O(3) quantum rotors on the simple cubic lattice

Each site of the infinite simple cubic lattice has a unit vector n with 3 components, whose squared angular momentum L² has levels l(l + 1). A site has 6 neighbours.
H = ½ Σ L_i² − (2/3) Σ_⟨ij⟩ n_i·n_j.
Bound the ground-state energy per site, e.

Bounds are rounded outwards (lower ones down, upper ones up). Gaps come from the printed bounds.

Write the coupling as −2n·γn, where the matrix γ has 1/6 on bonds. Then −1 ≤ γ ≤ 1, and dropping L² gives e ≥ −2. Next give each bond the share |γ_ij| of its ends' kinetic energy. Its ground state is rotation invariant, and there it is |γ_ij| times the pendulum L² − 4 cos θ, with cos θ = n_i·n_j, which is tridiagonal on the zonal harmonics C_l, since cos θ C_l = ((l + 1)C_(l+1) + l C_(l−1))/(2l + 1). Its off-diagonal entries are negative, so putting any positive numbers in place of the C_l bounds it by the least ratio of a row's value to its C_l. Successive ratios C_l/C_(l−1) = 0.427, 0.218, 0.151, 1, 1, … give at least −1.709. The shares add up to ½ per site, so e ≥ −0.855.

Completing a square gives L_i² ≥ div F_i − F_i² for any tangent field F_i. For a matrix B = b(γ), let F_i be the part of (Bn)_i tangent to the sphere, and s = n_i·(Bn)_i. Then L_i² ≥ 2(B_ii − s) + s² − (Bn)_i², and s² − 2s ≥ −1. What is left of H is a quadratic form in unit vectors, which its extreme eigenvalue bounds, so
e ≥ tr b − 1/2 − ½ max(b² + 4γ),
with the trace taken per site and the maximum over −1 ≤ γ ≤ 1. Closed walks give tr γ² = 6/6² = 1/6, tr γ⁴ = 90/6⁴ and tr γ⁶ = 1860/6⁶, while tr γ = tr γ³ = tr γ⁵ = 0.
b = 1.74 − 1.15γ has tr b = 1.74 and b² + 4γ = 3.0276 − 0.002γ + 1.3225γ² ≤ 4.353, so e ≥ −0.937.
b = 2 − 1.14γ − 0.63γ² has tr b = 1.895 and b² + 4γ = 4 − 0.56γ − 1.2204γ² + 1.4364γ³ + 0.3969γ⁴ ≤ 4.054, so e ≥ −0.632.
b = 2.006 − 0.997γ − 0.513γ² − 0.342γ³ has tr b = 1.9205 and b² + 4γ = 4.024036 + 0.000036γ − 1.064147γ² − 0.349182γ³ + 0.945117γ⁴ + 0.350892γ⁵ + 0.116964γ⁶ ≤ 4.0241, so e ≥ −0.592.
The spherical model's b = √(4 − 4γ) has tr b ≥ 1.9494 by Gauss quadrature, so e ≥ −0.551, which is the spin-wave energy less 1/2.

From above, independent rotors with |ψ|² = exp(κ cos θ) have ⟨cos θ⟩ = m(κ) = coth κ − 1/κ and energy ¼κm − 2m². At κ = 3.3, m = 0.6997 and e ≤ −0.401. The bound from a Jastrow state, |ψ|² = exp(−0.68 × potential energy), is only −0.141.

The table collects the lower bounds, by the degree of b. Gaps to −0.401 are relative to the best trial state's |e|, 0.401.
method | e ≥ | gap | seconds
single bonds | −0.855 | 113% | –
degree 1 | −0.937 | 134% | 0.005
degree 2 | −0.632 | 58% | 0.007
degree 3 | −0.592 | 48% | 0.01
degree 5 | −0.561 | 40% | 0.01
degree 8 | −0.554 | 38% | 0.05
square root | −0.551 | 37% | 0.09
So −0.551 ≤ e ≤ −0.401. Second-order perturbation theory gives −(3 × 4/9)/6 ≈ −0.222, above a trial state. Spin waves give −2 + 1.949 ≈ −0.05, above a trial state.
The structure factor S(k) averages to n² = 1 over the zone. For k ≠ 0, reflection positivity caps each component's susceptibility at 1/ε, with ε = 4(1 − γ(k)), and its double commutator with H is 2/3. So S(k) ≤ ½√(6/ε), whose average is at most ½√6 × 0.558. The rest, at least 0.31, must sit at k = 0, which proves long-range order.

With the coupling scaled, and the better lower bound's gap relative to the size of the upper bound:
factor | e ≥ (bonds) | e ≥ (square root) | e ≤ | state | gap
1/8 | −0.02055 | −0.00526 | −0.00341 | Jastrow | 54%
1/4 | −0.0791 | −0.0218 | −0.0130 | Jastrow | 68%
1/2 | −0.280 | −0.122 | −0.046 | Jastrow | 165%
2 | −2.262 | −1.744 | −1.560 | product | 12%
4 | −5.433 | −4.602 | −4.383 | product | 5.0%
16 | −26.63 | −24.71 | −24.37 | product | 1.4%